Euler–Rayleigh sums for a confined well in five dimensions

(a) A particle in five dimensions is kept in r < 1, with ∂ψ/∂n = −ψ at r = 1. It has H = p² − λv, with ħ = 1 and v = 2 − r³. Enclose the coupling λ₁ above which it has a negative level. Also bound the next such coupling λ₂ with the same symmetry.
(b) As in (a), with v = 3 − r³.
(c) As in (a), with v = 4 − r³.

Bounds are rounded outwards (lower ones down, upper ones up). Gaps and percentages come from the rounded numbers as printed.

(a) The lowest state f is radial. Here ∇²f = f″ + 4f′/r, with weight r⁴. The wall sets f′(1) = −f(1). The regular solution of −∇²f = λvf is Σ(−λ)ᵏfₖ, with f₀ = 1, and each rⁿ in vfₖ puts rⁿ⁺²/((n + 2)(n + 5)) into fₖ₊₁. With cₖ = fₖ(1) + fₖ′(1), Σ(−λ)ᵏcₖ is entire of order ½ and equals Π(1 − λ/λⱼ). Newton's identities give sₖ = Σλⱼ⁻ᵏ, and sₖ^(−1/k) < λ₁ < sₖ₋₁/sₖ.

Order 1:
  f₁ = r²/5 − r⁵/40
  c₁ = 3/5 − 3/20 = 9/20
  s₁ = c₁ = 9/20
so λ₁ ≥ 2.222.

Order 2:
  f₂ = r⁴/70 − r⁷/280 + r¹⁰/5200
  c₂ = 1/14 − 1/35 + 11/5200 = 1637/36400
  s₂ = c₁s₁ − 2c₂ = 81/400 − 1637/18200 = 4097/36400
so λ₁ ≥ 2.98 and λ₁ ≤ 3.999.

Order 3:
  f₃ = r⁶/1890 − r⁹/5040 + r¹²/45500 − r¹⁵/1404000
  c₃ = 1/270 − 1/504 + 1/3500 − 1/87750 = 1633/819000
  s₃ = c₁s₂ − c₂s₁ + 3c₃ = 36873/728000 − 14733/728000 + 1633/273000 = 19871/546000
so λ₁ ≥ 3.0175 and λ₁ ≤ 3.0927.

So 3.0175 ≤ λ₁ ≤ 3.0927, a gap of 2.5% of λ₁ itself. Numerically (uncertified) λ₁ ≈ 3.02097. On the same scale the lower bounds 2.2220, 2.9800 and 3.0175 miss it by 26%, 1.4% and 0.11%, and the upper bounds 3.9990 and 3.0927 by 32% and 2.4%.

Removing the first term from s₂, which works best, gives λ₂ ≥ (4097/36400 − 1/3.0927²)^(−1/2) ≥ 11.1, against about 20.7 (uncertified).

(b) Order 1:
  f₁ = 3r²/10 − r⁵/40
  c₁ = 9/10 − 3/20 = 3/4
  s₁ = c₁ = 3/4
so λ₁ ≥ 1.333.

Order 2:
  f₂ = 9r⁴/280 − 3r⁷/560 + r¹⁰/5200
  c₂ = 9/56 − 3/70 + 11/5200 = 4367/36400
  s₂ = c₁s₁ − 2c₂ = 9/16 − 4367/18200 = 11741/36400
so λ₁ ≥ 1.76 and λ₁ ≤ 2.326.

Order 3:
  f₃ = r⁶/560 − r⁹/2240 + 3r¹²/91000 − r¹⁵/1404000
  c₃ = 1/80 − 1/224 + 3/7000 − 1/87750 = 3323/393120
  s₃ = c₁s₂ − c₂s₁ + 3c₃ = 35223/145600 − 13101/145600 + 3323/131040 = 29041/163800
so λ₁ ≥ 1.78 and λ₁ ≤ 1.8194.

So 1.7800 ≤ λ₁ ≤ 1.8194, a gap of 2.2% of λ₁ itself. Numerically (uncertified) λ₁ ≈ 1.78172. On the same scale the lower bounds 1.3330, 1.7600 and 1.7800 miss it by 25%, 1.2% and 0.097%, and the upper bounds 2.3260 and 1.8194 by 31% and 2.1%.

Removing the first term from s₂, which works best, gives λ₂ ≥ (11741/36400 − 1/1.8194²)^(−1/2) ≥ 6.9, against about 13.0 (uncertified).

(c) Order 1:
  f₁ = 2r²/5 − r⁵/40
  c₁ = 6/5 − 3/20 = 21/20
  s₁ = c₁ = 21/20
so λ₁ ≥ 0.952.

Order 2:
  f₂ = 2r⁴/35 − r⁷/140 + r¹⁰/5200
  c₂ = 2/7 − 2/35 + 11/5200 = 8397/36400
  s₂ = c₁s₁ − 2c₂ = 441/400 − 8397/18200 = 23337/36400
so λ₁ ≥ 1.248 and λ₁ ≤ 1.638.

Order 3:
  f₃ = 4r⁶/945 − r⁹/1260 + r¹²/22750 − r¹⁵/1404000
  c₃ = 4/135 − 1/126 + 1/1750 − 1/87750 = 13669/614250
  s₃ = c₁s₂ − c₂s₁ + 3c₃ = 70011/104000 − 25191/104000 + 13669/204750 = 815267/1638000
so λ₁ ≥ 1.2618 and λ₁ ≤ 1.2882.

So 1.2618 ≤ λ₁ ≤ 1.2882, a gap of 2.1% of λ₁ itself. Numerically (uncertified) λ₁ ≈ 1.26292. On the same scale the lower bounds 0.9520, 1.2480 and 1.2618 miss it by 25%, 1.2% and 0.089%, and the upper bounds 1.6380 and 1.2882 by 30% and 2.0%.

Removing the first term from s₂, which works best, gives λ₂ ≥ (23337/36400 − 1/1.2882²)^(−1/2) ≥ 5, against about 9.49 (uncertified).